The transverse-field Ising model on a closed ladder of 8 rungs with crossed diagonals, at Γ = 3

With Pauli matrices on 16 sites, H = C − Γ Σ Xᵢ and C = Σ J ZᵢZⱼ over 40 bonds:
J = 1 on 1–9, 2–10, 3–11, 4–12, 5–13, 6–14, 7–15, 8–16
J = −1 on the path 1–2–…–16, 1–8, 1–10, 1–16, 2–9, 2–11, 3–10, 3–12, 4–11, 4–13, 5–12, 5–14, 6–13, 6–15, 7–14, 7–16, 8–15, 9–16
Bound the lowest energy E₀.

Bounds are rounded outwards (lower ones down, upper ones up), and the values g(b) are rounded down before they are summed. Errors come from the printed bounds.

C is least, −24, in 2 configurations, such as all up, which frustrates 1–9, 2–10, 3–11, 4–12, 5–13, 6–14, 7–15, 8–16. So −24 − 16×3 = −72 ≤ E₀ ≤ −48, the energy with every X = 1. Give each site half of its bonds' energy, of size at most ½Σ|J|. Xᵢ anticommutes with that, so E₀ ≥ −16×√(3² + 2.5²) ≥ −62.482. That ignores frustration. Sharing out only 0.9C, and bounding the rest by C's minimum, E₀ ≥ −0.1×24 − 16×√(3² + 2.25²) ≥ −62.400.

No off-diagonal element is positive, so E₀ ≥ min Hψ/ψ over configurations, for any ψ > 0 (Barta). Take ψ = r^(C/2) with r = 0.871. If flipping site i raises C by 2bᵢ, then Hψ/ψ = Σ g(bᵢ) with g(b) = −b/2 − 3×0.871ᵇ, which is at least −4.004 at b = 5, −3.483 at 3, −3.113 at 1, −2.945 at −1, −3.041 at −3, −3.485 at −5. The worst configuration at 7 of the 25 values of C:
C | configurations | down spins of the worst | Hψ/ψ
−24 | 2 | {} | 16g(3) ≥ −55.728
−18 | 32 | {1} | g(5) + 10g(3) + 4g(1) + g(−3) ≥ −54.327
−16 | 64 | {1,2} | 10g(3) + 4g(1) + 2g(−1) ≥ −53.172
−4 | 10,240 | {1,2,7,9} | g(5) + 4g(3) + 6g(1) + 5g(−3) ≥ −51.819
4 | 5760 | {1,3,7,9} | 2g(5) + 2g(3) + 4g(1) + 6g(−3) + 2g(−5) ≥ −52.642
12 | 1536 | {1,3,4,7,9,11} | g(5) + 6g(1) + 5g(−3) + 4g(−5) ≥ −51.827
40 | 2 | {1,3,5,7,9,11,13,15} | 16g(−5) ≥ −55.76
The other 18 values of C give at least −54.059, so Barta's bound is E₀ ≥ −55.76.

The eigenvector certifies −50.57332 ≤ E₀ ≤ −50.57331. It has mean X ≈ 0.95, and weight ≈ 0.0025 on the 2 minima of C. Optimized Barta and Rayleigh bounds, with sizes counted after symmetry, and errors from that upper end relative to the 2.57331 that it gains below −48:
  log ψ ∝ C (1 parameter, 0.1 s): −55.724 (200%) and −50.489 (3.3%)
  a weight per bond (2 parameters, 0.1 s): −52.685 (82%) and −50.522 (2.0%)
  + ZᵢZⱼ at distance 2 (3 parameters, 0.1 s): −51.166 (23%) and −50.5672 (0.24%)
  + all ZᵢZⱼ (5 parameters, 0.1 s): −50.921 (14%) and −50.5728 (0.020%)
  + any function of each bᵢ (8 parameters, 0.2 s): −50.640 (2.6%) and −50.5732 (<0.01%)
Minimizing ⟨H⟩ subject only to ⟨O†O⟩ ≥ 0 needs no enumeration. It gives −50.670 (3.8%; 16 moments) with O spanned by 1 and single Paulis, −50.670 (3.8%; 35 moments, 0.1 s) with bond ZZ too and −50.5767 (0.13%; 190 moments, 4 s) with all bond strings.

The two simple lower bounds at other fields, each retuned, with wC shared out among the sites and the rest bounded by C's minimum:
Γ | w | anticommutation ≥ | r | Barta ≥ | E₀ ≤
0.25 | 0.1 | −27.26 | 0.574 | −24.76 | −24.16
1 | 0.3 | −36.80 | 0.7432 | −30.57 | −26.72
10 | 1 | −164.93 | 0.9537 | −162.80 | −160.89